Excited levels of a Coulomb, logarithmic and linear potential for strangeonium, bounded by tangent power laws

In the continuum in three dimensions, H = −2∇² + V(r), in GeV and GeV⁻¹, for two quarks of mass 0.5, with V(r) = −0.25/r + 0.2 ln r + 0.1r. A level (n,ℓ) has n radial nodes and angular momentum ℓ. Bound (0,5), (1,4), (2,2), (3,1), (0,6), (4,0), (0,8), (3,4) and (0,12), with errors relative to each level's kinetic energy.

Bounds are rounded outwards (lower ones down, upper ones up). Errors and gaps come from the printed numbers.

Here V′ = 0.05(5/r² + 4/r + 2) is positive, and V″ = −0.1(5 + 2r)/r³. If V is a convex function of h(r), each tangent c + a h lies below V and bounds every level from below, by min–max. Concavity gives upper bounds. Any contact radius t is valid. The tables round the best t, and give the tangent's a and c, the level in the potential a h, and the bound that results. Errors are measured from the middle of the node count's intervals, in the last table.

For h = −1/r, rV″ + 2V′ = 0.2/r + 0.2 is positive, so V is convex in h. Then a = 0.05(5 + 4t + 2t²) and c = 0.2(1 + t + ln(t)). The Coulomb levels give E ≥ c − 0.125a²/N², with N = n + ℓ + 1. This is best where t³V′ = 0.05t(5 + 4t + 2t²) equals 4N².
level | N | t | a | c | level of a h | lower | error
(0,5) | 6 | 10.6 | 13.606 | 2.7922 | −0.6428 | 2.149 | 11%
(1,4) | 6 | 10.6 | 13.606 | 2.7922 | −0.6428 | 2.149 | 30%
(2,2) | 5 | 9.3 | 10.759 | 2.5060 | −0.5788 | 1.927 | 55%
(3,1) | 5 | 9.3 | 10.759 | 2.5060 | −0.5788 | 1.927 | 71%
(0,6) | 7 | 11.8 | 16.534 | 3.0536 | −0.6974 | 2.356 | 9.4%
(4,0) | 5 | 9.3 | 10.759 | 2.5060 | −0.5788 | 1.927 | 86%
(0,8) | 9 | 14.1 | 22.951 | 3.5492 | −0.8129 | 2.736 | 7.5%
(3,4) | 8 | 13 | 19.75 | 3.3130 | −0.7618 | 2.551 | 50%
(0,12) | 13 | 18.2 | 37.014 | 4.42028 | −1.01334 | 3.406 | 5.3%

For h = r², rV″ − V′ = −0.75/r² − 0.4/r − 0.1 is negative, so V is concave in h. Then a = 0.025(5 + 4t + 2t²)/t³ and c = 0.025(−15/t − 4 + 2t + 8 ln(t)). The oscillator gives E ≤ c + M√(2a), with M = 4n + 2ℓ + 3. This is best where t³V′ = 0.05t(5 + 4t + 2t²) equals M².
level | M | t | a | c | level of a h | upper | error
(0,5) | 13 | 11.2 | 0.0053505 | 0.9097 | 1.3448 | 2.255 | 5.1%
(1,4) | 15 | 12.4 | 0.0047482 | 0.99330 | 1.46174 | 2.456 | 13%
(2,2) | 15 | 12.4 | 0.0047482 | 0.99330 | 1.46174 | 2.456 | 21%
(3,1) | 17 | 13.6 | 0.0042668 | 1.0744 | 1.5704 | 2.645 | 24%
(0,6) | 15 | 12.4 | 0.0047482 | 0.99330 | 1.46174 | 2.456 | 4.4%
(4,0) | 19 | 14.6 | 0.0039340 | 1.1405 | 1.6853 | 2.826 | 27%
(0,8) | 19 | 14.6 | 0.0039340 | 1.1405 | 1.6853 | 2.826 | 3.3%
(3,4) | 23 | 16.7 | 0.0033794 | 1.2756 | 1.8909 | 3.167 | 18%
(0,12) | 27 | 18.7 | 0.0029789 | 1.4007 | 2.0840 | 3.485 | 2.2%

For h = r, V″ = −0.1(5 + 2r)/r³ is negative, so V is concave in h. Then a = 0.05(5/t² + 4/t + 2) and c = 0.1(−5/t − 2 + 2 ln(t)). By scaling, E ≤ c + 2ε(0.5a)^(2/3), where ε is a node-count bound for −∇² + r.
level | ε | t | a | c | level of a h | upper | error
(0,5) | 6.4931 | 11.1 | 0.120047 | 0.23634 | 1.99081 | 2.2272 | 0.88%
(1,4) | 6.9993 | 12 | 0.118403 | 0.2553 | 2.1264 | 2.382 | 2.4%
(2,2) | 6.8689 | 11.7 | 0.11892 | 0.24918 | 2.09283 | 2.343 | 4.6%
(3,1) | 7.4057 | 12.7 | 0.11730 | 0.2690 | 2.2358 | 2.505 | 5.7%
(0,6) | 7.156 | 12.3 | 0.1179126 | 0.26127 | 2.16797 | 2.4293 | 0.69%
(4,0) | 7.9442 | 13.7 | 0.11593 | 0.2870 | 2.3797 | 2.667 | 6.9%
(0,8) | 8.3982 | 14.5 | 0.1149822 | 0.30035 | 2.50198 | 2.8024 | 0.46%
(3,4) | 9.1684 | 15.9 | 0.11357 | 0.3218 | 2.7090 | 3.031 | 2.9%
(0,12) | 10.645 | 18.6 | 0.111475 | 0.35775 | 3.10652 | 3.4643 | 0.26%

A validated node count gives the true levels. They are shown with the gap between the best bounds above, the uncertified kinetic energy and mean radius, and the local power 1 + rV″/V′ there:
level | E between | envelope gap | ⟨T⟩ | ⟨r⟩ | power
(0,5) | 2.22132 and 2.22133 | 12% | 0.664 | 11.0 | 0.81
(1,4) | 2.3651 and 2.3652 | 33% | 0.710 | 12.0 | 0.83
(2,2) | 2.3105 and 2.3106 | 59% | 0.700 | 11.7 | 0.83
(3,1) | 2.4624 and 2.4625 | 77% | 0.749 | 12.7 | 0.84
(0,6) | 2.42431 and 2.42432 | 10% | 0.723 | 12.3 | 0.83
(4,0) | 2.6122 and 2.6123 | 93% | 0.799 | 13.6 | 0.85
(0,8) | 2.79859 and 2.79860 | 8.0% | 0.834 | 14.5 | 0.86
(3,4) | 3.0045 and 3.0046 | 53% | 0.905 | 15.9 | 0.87
(0,12) | 3.46162 and 3.46163 | 5.6% | 1.04 | 18.6 | 0.89

Of the eight steps between these levels in order of energy, the envelopes prove (4,0) < (0,8) and (3,4) < (0,12). Convexity in −1/r itself (Baumgartner–Grosse–Martin) puts (1,4) above (0,5), (3,1) above (2,2) and (4,0) above (3,1), in fact by 0.14, 0.15 and 0.15. Concavity in r² puts (2,2) below (1,4) and (1,4) below (0,6), in fact by 0.055 and 0.059.